11 particles with the Coulomb repulsion 1/r in a periodic 2D cell

11 identical classical particles lie in a periodic cell of area 11, which is a 60° rhombus. They and their images interact by v(r) = 1/r, in a uniform neutralizing background. Enclose e₀, the least value of the energy per particle e.

Bounds, including those on the frustration, are rounded outwards (lower ones down, upper ones up) after allowing for numerical error, which can move even a round value. Gaps come from the printed bounds.

The edges are 3.564, 3.564, and the wave exp(2πik·x) with indices (n₁ n₂) has k² = q/9.526, where q = n₁² + n₂² − n₁n₂. Take Ewald's split v = s + w with s = erfc(√π r)/r, and let a hat denote the Fourier transform. Then e = b + ½ Σ s(r) + ½ Σ m ŵ(k). The first sum is over a particle's partners and images, averaged over particles, and the second over k ≠ 0, with m = |Σ exp(2πik·x)|²/121. The constant is b = [−ŝ(0) − w(0)]/2 = −2. Both sums are nonnegative, so e₀ ≥ −2.0001.

A Bravais lattice fits if its reciprocal basis has integer indices with determinant ±11. The best found are:
basis | q | first three r (partners) | ½ Σ s | ½ Σ m ŵ | e, at most
(1 3) (4 1) | 7, 13 | 0.857 (2), 1.168 (2), 1.412 (2) | 0.0403 | 0.0403 | −1.9194
(1 2) (6 1) | 3, 31 | 0.561 (2), 1.122 (2), 1.684 (2) | 0.289 | 0.289 | −1.422
(1 0) (6 11) | 1, 91 | 0.324 (2), 0.648 (2), 0.972 (2) | 1.463 | 1.463 | 0.93
The best of 303 numerical descents is lower by 0.0243. A particle's nearest partners average 1.64 at 0.93–0.94, 0.55 at 1.00, 1.09 at 1.07, 0.55 at 1.12, 1.09 at 1.16 and 1.09 at 1.30–1.31, and its verified energy gives e₀ ≤ −1.9437.

Following Delsarte and Yudin, move a function g(x) = Σ g_k cos(2πk·x)/11 from the first sum to the second. Both stay nonnegative if g lies below s summed over images and g_k ≥ −ŵ(k), and the bound rises by [g₀ − g(0)]/2. Linear programs find g, and Taylor bounds on boxes prove the inequality. Gaps are relative to the 0.0563 between b and the upper bound. Unused waves have g_k = 0, so their ½ Σ m ŵ is dropped, which is listed for the best trial on the same scale. The relaxed (dual) optimum can give an unused wave an impossible m ≤ −0.002, and the first with k² < 5.5 is named.
q up to | waves | lower bound | gap | dropped | violated | seconds
3 | 12 | −1.9926 | 87% | 50% | m(2 2) = −0.31 | 0.09
4 | 18 | −1.9816 | 67% | 45% | m(3 2) = −0.11 | 0.09
9 | 36 | −1.9686 | 44% | 15% | m(5 3) = −0.12 | 0.05
21 | 84 | −1.9569 | 23% | under 0.1% | m(6 4) = −0.042 | 0.1
31 | 120 | −1.9568 | 23% | under 0.1% | m(8 5) = −0.031 | 0.04
48 | 168 | −1.9568 | 23% | under 0.1% | m(8 5) = −0.031 | 0.05
So −1.9568 ≤ e₀ ≤ −1.9437.

Some waves of the best certificate, with m averaged over those related by symmetry (uncertified; 0 means zero within the solvers' tolerance):
indices | number | q | k | ŵ | ŵ + g_k | m, relaxed | m, trial
(1 1) | 6 | 1 | 0.324 | 1.29 | 1.27 | 0 | 0.00034
(2 1) | 6 | 3 | 0.561 | 0.284 | 0.247 | 0 | 0.00050
(2 2) | 6 | 4 | 0.648 | 0.161 | 0.125 | 0 | 0.0060
(3 2) | 12 | 7 | 0.857 | 0.0369 | 0.00741 | 0 | 0.044
(3 3) | 6 | 9 | 0.972 | 0.0153 | 0 | 0.28 | 0.15
(4 2) | 6 | 12 | 1.122 | 0.00437 | 0 | 0.64 | 0.59
(4 3) | 12 | 13 | 1.168 | 0.00292 | 0 | 0.024 | 0.040
(4 4) | 6 | 16 | 1.296 | 0.000895 | 0 | 0.076 | 0.071
(5 3) | 12 | 19 | 1.412 | 0.000283 | 0.0029 | 0 | 0.0022
Over all waves, and from unrounded values, the trial's ½ Σ (ŵ + g_k) m is 48% of the gap, with 17% from (2 2), and its pairs' s − g is the rest.

The infinite triangular crystal has e = −1.9605. This cell provably frustrates it, by between 0.0037 and 0.017 per particle.